Ground-state bootstrap of a double well coupled to three harmonic modes

On the whole of ℝ⁴, with ħ = 1, H = ½(p_x² + p_y² + p_z² + p_w²) + V and
  V = (x² − 1)² + 0.25(y − x²)² + 3(z − x²)² + 3(w − z)².
Bound the ground energy E₀ on both sides.

Bounds, including derived ones, are rounded outwards (lower ones down, upper ones up). Widths, growth factors and percentages come from the printed numbers, and keep two significant digits.

Expanded, V = 4.25x⁴ − 0.5x²y − 6x²z − 2x² + 0.25y² + 6z² − 6zw + 3w² + 1. The ground state is invariant under x → −x. The partial derivatives of V are
  V_x = 17x³ − xy − 12xz − 4x
  V_y = −0.5x² + 0.5y
  V_z = −6x² + 12z − 6w
  V_w = −6z + 6w
Stationarity, ⟨[H, O]⟩ = 0, gives
  O = xp_x: ⟨p_x²⟩ = 17⟨x⁴⟩ − ⟨x²y⟩ − 12⟨x²z⟩ − 4⟨x²⟩
  O = yp_y: ⟨p_y²⟩ = −0.5⟨x²y⟩ + 0.5⟨y²⟩
  O = zp_z: ⟨p_z²⟩ = −6⟨x²z⟩ + 12⟨z²⟩ − 6⟨zw⟩
  O = wp_w: ⟨p_w²⟩ = −6⟨zw⟩ + 6⟨w²⟩
  O = p_y: −0.5⟨x²⟩ + 0.5⟨y⟩ = 0
  O = p_z: −6⟨x²⟩ + 12⟨z⟩ − 6⟨w⟩ = 0
So E₀ = ⟨ε⟩, with ε = 12.75x⁴ − 1.25x²y − 15x²z − 4x² + 0.5y² + 12z² − 12zw + 6w² + 1.

Every state has ⟨O†O⟩ ≥ 0, and the ground state also has ⟨O†[H, O]⟩ ≥ 0, as O cannot lower its energy. For O = ∂_x + W, with a polynomial W, these are ⟨P⟩ ≥ 0 and ⟨N⟩ ≥ 0, where
  P = xV_x + W² − W_x, N = ½V_xx − 2WV_x + 0.5|∇W|², and likewise in the other variables.

From below:
  O = ∂_x + 0.5x: P₁ = 17x⁴ − x²y − 12x²z − 3.75x² − 0.5
  O = ∂_y + 0.7y − 0.7x²: P₂ = 0.49x⁴ − 1.48x²y + 0.99y² − 0.7
  O = ∂_z + 3.2z − 1.1w − 2.1x²: P₃ = 4.41x⁴ − 19.44x²z + 4.62x²w + 22.24z² − 13.04zw + 1.21w² − 3.2
  O = ∂_w − 1.1z + 2.1w − 1.1x²: P₄ = 1.21x⁴ + 2.42x²z − 4.62x²w + 1.21z² − 10.62zw + 10.41w² − 2.1
  ε − 0.5P₁ − 0.5P₂ − 0.5P₃ − 0.5P₄ = 1.195x⁴ − 0.01x²y − 0.49x²z − 2.125x² + 0.005y² + 0.275z² − 0.17zw + 0.19w² + 4.25
This equals 3 + vᵀGv, where the positive pivots of G's Gaussian elimination show that it is a sum of squares:
  v = (w, z, y, x², 1), G = [0.19, −0.085, 0, 0, 0; −0.085, 0.275, 0, −0.245, 0; 0, 0, 0.005, −0.005, 0; 0, −0.245, −0.005, 1.195, −1.0625; 0, 0, 0, −1.0625, 1.25], pivots ≈ 0.19, 0.24, 0.0050, 0.94, 0.045
Hence E₀ ≥ 3.

From above:
  O = ∂_x + 7.2x: N₅ = −244.8x⁴ + 14.4x²y + 172.8x²z + 83.1x² − 0.5y − 6z + 23.92
  O = ∂_y + 0.7y: N₆ = 0.7x²y − 0.7y² + 0.495
  O = ∂_z + 3.5z − 0.1w: N₇ = 42x²z − 1.2x²w − 84z² + 44.4zw − 1.2w² + 12.13
  O = ∂_w − 0.1z + 2.4w + 0.2x²: N₈ = 2.4x²z − 2.4x²w + 0.08x² − 1.2z² + 30zw − 28.8w² + 5.885
  −ε − 0.0536N₅ − 0.732N₆ − 0.15N₇ − 0.215N₈ − 0.039V_y − 0.034V_z − 0.074V_w = 0.37128x⁴ − 0.03424x²y − 1.07808x²z + 0.696x²w − 0.24786x² + 0.0124y² + 0.858z² − 1.11zw + 0.372w² + 0.0073y + 0.3576z − 0.24w − 5.729227
This equals −5.8 + vᵀGv:
  v = (w, z, y, x², 1), G = [0.372, −0.555, 0, 0.348, −0.12; −0.555, 0.858, 0, −0.53904, 0.1788; 0, 0, 0.0124, −0.01712, 0.00365; 0.348, −0.53904, −0.01712, 0.37128, −0.12393; −0.12, 0.1788, 0.00365, −0.12393, 0.070773], pivots ≈ 0.37, 0.030, 0.012, 0.0090, 0.026
Hence E₀ ≤ 5.8.

Give weight 1 to x and weight 2 to y, z, w and each momentum. Both conditions, for all O up to a total weight, and stationarity, for products of two such O, form a semidefinite program in the moments. Its least and greatest ⟨H⟩ bound E₀, and its duals are checked exactly. The width between the bounds is relative to the zero-point energy, E₀ − min V ≈ 4.46.

constraints | free moments | lower | upper | width | seconds
⟨V⟩ with position moments only | 14 | 0 | none | — | 0.01
weight 2, without ⟨O†[H, O]⟩ ≥ 0 | 8 | 3.21 | none | — | 0.02
weight 2 (10 operators) | 8 | 3.21 | 5.33 | 0.48 | 0.03
weight 3 (18 operators) | 24 | 4.437 | 4.77 | 0.075 | 0.07
weight 4 (54 operators) | 62 | 4.45892 | 4.45993 | 2.3×10⁻⁴ | 2
weight 5 (90 operators) | 172 | 4.4592195 | 4.45922938 | 2.2×10⁻⁶ | 11

Trial states give E₀ ≤ 4.81 (Hartree product) and E₀ ≤ 4.4592290 (20 oscillator states a variable). The bootstrap's upper bound passes the first at weight 3.

With constraints left out at weight 4, each bound's distance from the opposite end of the best interval, [4.4592195, 4.4592290], grows by the factor in brackets:

restriction | lower | upper
no O above weight 2 mixes variables | 4.384 (×240) | 4.82 (×510)
⟨O†O⟩ only without momenta | 3.53 (×3000) | 4.499 (×56)
no O of weight 4 acts on y | 4.45867 (×1.8) | 4.4641 (×6.9)
no O of weight 4 acts on z | 4.4582 (×3.3) | 4.494 (×49)
no O of weight 4 acts on w | 4.45842 (×2.6) | 4.483 (×33)

The same constraints bound other means. The further columns are uncertified.

mean of | certified at weight 4 | a loose optimum at weight 2, without ⟨O†[H, O]⟩ ≥ 0 | Hartree product state
y | [0.34010, 0.34058] | 1.06 | 0.28
z | [0.34010, 0.34058] | 1.06 | 0.28
w | [0.34010, 0.34058] | 1.06 | 0.28
x² | [0.34010, 0.34058] | 1.06 | 0.28
y² | [0.84014, 0.84047] | 1.82 | 0.79
z² | [0.33731, 0.33762] | 1.30 | 0.22
w² | [0.41934, 0.41965] | 1.39 | 0.28
x²y² | [0.30965, 0.31018] | not fixed | 0.22
zw | [0.24029, 0.24060] | 1.21 | 0.079

O = x + 0.25xy + 0.61xz + 0.42xw − 0.29x³ has zero mean, ⟨O[H, O]⟩ ≤ 0.8898 and ⟨O²⟩ ≥ 0.7306, so E₁ − E₀ ≤ 1.218 (diagonalization gives 0.685). A Gaussian with variances 0.23, 0.71, 0.14 and 0.2, centred at (0, 0.23, 0.23, 0.23), gives E₀ ≤ 4.898, above the best upper bound by 9.8% of the zero-point energy. The harmonic approximation min V + ½Σω, with min V ≈ 0 and ω ≈ 0.59, 0.95, 3.43, 6.28, gives 5.625, which is provably too high.